Delsarte–Yudin and Cohn–Woo three-point bounds for 8 particles on the sphere S⁴ with the Yukawa repulsion exp(−3r)/r

N = 8 classical particles lie on the unit sphere in ℝ⁵, and r is the chord between two. The energy E sums exp(−3r)/r over all 28 pairs, and E₀ is its minimum.

Bounds are rounded outwards (lower ones down, upper ones up). The percentages that pairs and triples leave or close come from the printed bounds.

Write exp(−3r)/r as f(t), with t = x·y = 1 − r²/2. The zonal polynomials of S⁴ are P₁ = t, P₂ = (5t² − 1)/4, P₃ = (7t³ − 3t)/4, P₄ = (21t⁴ − 14t² + 1)/8, … By the addition theorem, each structure factor S_k = 1 + (1/4) Σ_pairs P_k(t) is a sum of squares. For h = Σ c_k P_k,
E = 32 c₀ − 4 h(1) + Σ_pairs (f − h) + 4 Σ_(k≥1) c_k S_k,
so E₀ ≥ 32 c₀ − 4 h(1) if h ≤ f and c₁, c₂, … ≥ 0.

Where should h touch f? The uniform moments are ⟨t^j⟩ = 0, 1/5, 0, … If S₁ to S_m vanished, a particle's 7 partners would have Σ t^j = 8⟨t^j⟩ − 1 = −1, 3/5, −1, … up to j = m. Rule m, the Gauss or Radau quadrature for these sums, puts w partners at each root t of a polynomial. As f's derivatives are nonnegative, its Hermite interpolant there is an h ≤ f. Each has c_k ≥ 0, and proves E₀ ≥ 4 Σ w f. The last column is the rule's own 1 + Σ w P_(m+1)(t), which no real configuration can make negative. All entries are calculated from the unrounded t and w.
m | polynomial | t (w) | f(t) | lower bound | S_(m+1)
1 | 7t + 1 | −1/7 (7) | 0.007091 | 0.1985 | −0.57
2 | (t + 1)(15t + 1) | −1 (0.57), −1/15 (6.43) | 0.001239, 0.008560 | 0.2229 | 0.75
At m = 3, 5t² + 10t + 1 has a root outside (−1, 1). Rule 2 has S₄ = 2.3, S₅ = 0.17, S₆ = 1.1, S₇ = 0.65, S₈ = 1.9, and nothing negative up to k = 14, so by duality those degrees add nothing.

For an explicit h of degree 2, round the nodes to −1, −0.1, −0.1 (doubled where h is tangent). Calculated unrounded and shown to 5 decimals, f's divided differences are
order 0: 0.00124, 0.00788, 0.00788
order 1: 0.00737, 0.01951
order 2: 0.01348
h = 0.00124 + 0.00737(t + 1) + 0.01348(t + 1)(t + 0.1)
= 0.00996 + 0.02221t + 0.01348t²
= 0.01266 + 0.02221 P₁ + 0.01079 P₂.
Here f − h = (t + 1)(t + 0.1)² f⁽³⁾(ξ)/6 ≥ 0, h(1) = 0.0457 and E₀ ≥ 0.222.

Could real particles follow rule 2? Call its shells A, B. The polynomials ℓ_a = Σ ℓ_ak P_k that are 1 on shell a and 0 on the others are −0.0714 − 1.0714 P₁, 1.0714 + 1.0714 P₁. Sums of their products would be uniform averages, so a pair in shell c, at t, would carry 8 Σ ℓ_ak ℓ_bk P_k(t)/n_k − ℓ_a(1)δ_bc − ℓ_b(1)δ_ac triangles with the other sides a and b, where n_k = 1, 5 counts harmonics. The table uses the unrounded t and ℓ.
ab on c | Gram determinant | count
AA on A | −4 | 0.49
AB on A | −1.138 | −0.918
BB on A | −0.018 | 7.347
AA on B | −1.138 | −0.082
AB on B | −0.018 | 0.653
BB on B | 0.986 | 4.776
The count is negative for AB on A and AA on B. The count is positive, although a negative determinant forbids the triangle, for AA on A, BB on A and AB on B.

For three distinct particles x, y, z let u = x·y, v = x·z, p = y·z − uv and q = (1 − u²)(1 − v²). The zonal polynomials of the azimuths about x become Q₀ = 1, Q₁ = p, Q₂ = (4p² − q)/3, Q₃ = 2p³ − pq, Q₄ = (16p⁴ − 12p²q + q²)/5, Q₅ = (16p⁵ − 16p³q + 3pq²)/3, … Averaged over triples, M_k[i, j] = 6⟨u^i v^j Q_k⟩ + ⟨u^(i+j) (1 − u²)^k⟩ is positive semidefinite, by the same addition theorem, and the Gram determinant requires q ≥ p². A semidefinite program adds this up to total degree D, and interval arithmetic verifies its bound.
D | moments | nearest shells t (w) with w > 0.06, uncertified | lower bound | seconds
4 | 10 | −1 (0.5), −0.3 (0.8), −0.04 (5.7) | 0.22692 | 0.2
6 | 22 | −0.9 (0.7), −0.14 (2.4), 0 (3.8) | 0.22940 | 0.3
8 | 40 | −1 (0.1), −0.92 (0.4), −0.52 (0.7), −0.03 (5.6), 0.12 (0.1) | 0.23178 | 0.2
10 | 66 | −1 (0.4), −0.35 (1.6), 0 (5) | 0.232117 | 2.1
12 | 101 | −1 (0.4), −0.35 (1.6), 0 (5) | no gain | 1.9
14 | 146 | −1 (0.4), −0.35 (1.6), 0 (5) | no gain | 2.4

The best of 1000 numerical descents has, numerically, 2 kinds of site (4 + 4). Its pairs lie at t = −1 (×2), −1/3 (×6), 0 (×20), where f = 0.001239, 0.004565, 0.01016. Its verified energy gives 0.232117 ≤ E₀ ≤ 0.233084. Pairs alone leave 4.4% of the upper bound. Triples close 39.5% of that at D = 4, 63.8% at D = 6, 87.2% at D = 8, 90.5% at D = 10, 90.5% at D = 12 and 90.5% at D = 14, leaving 0.41%.

At D = 6 the gain over pairs (uncertified) falls to 24% without M₁ and 37% without M₂. It stays above 95% without any one of q ≥ p², M₀ and M₃. At D = 10, S₁ to S₄ are 0, 0.049, 0.85, 2.0 in the relaxed optimum (where 0 means under 10⁻⁴) and 0, 0.083, 0.78, 2.1 in the trial. On the trial, the certificate's slack comes from M₂ (over 99%) and smaller terms (under 1%). No pair's slack can exceed the gap, so interval bounds on it show that a ground state has every r in [0.7, 0.8] or [1.21, 2].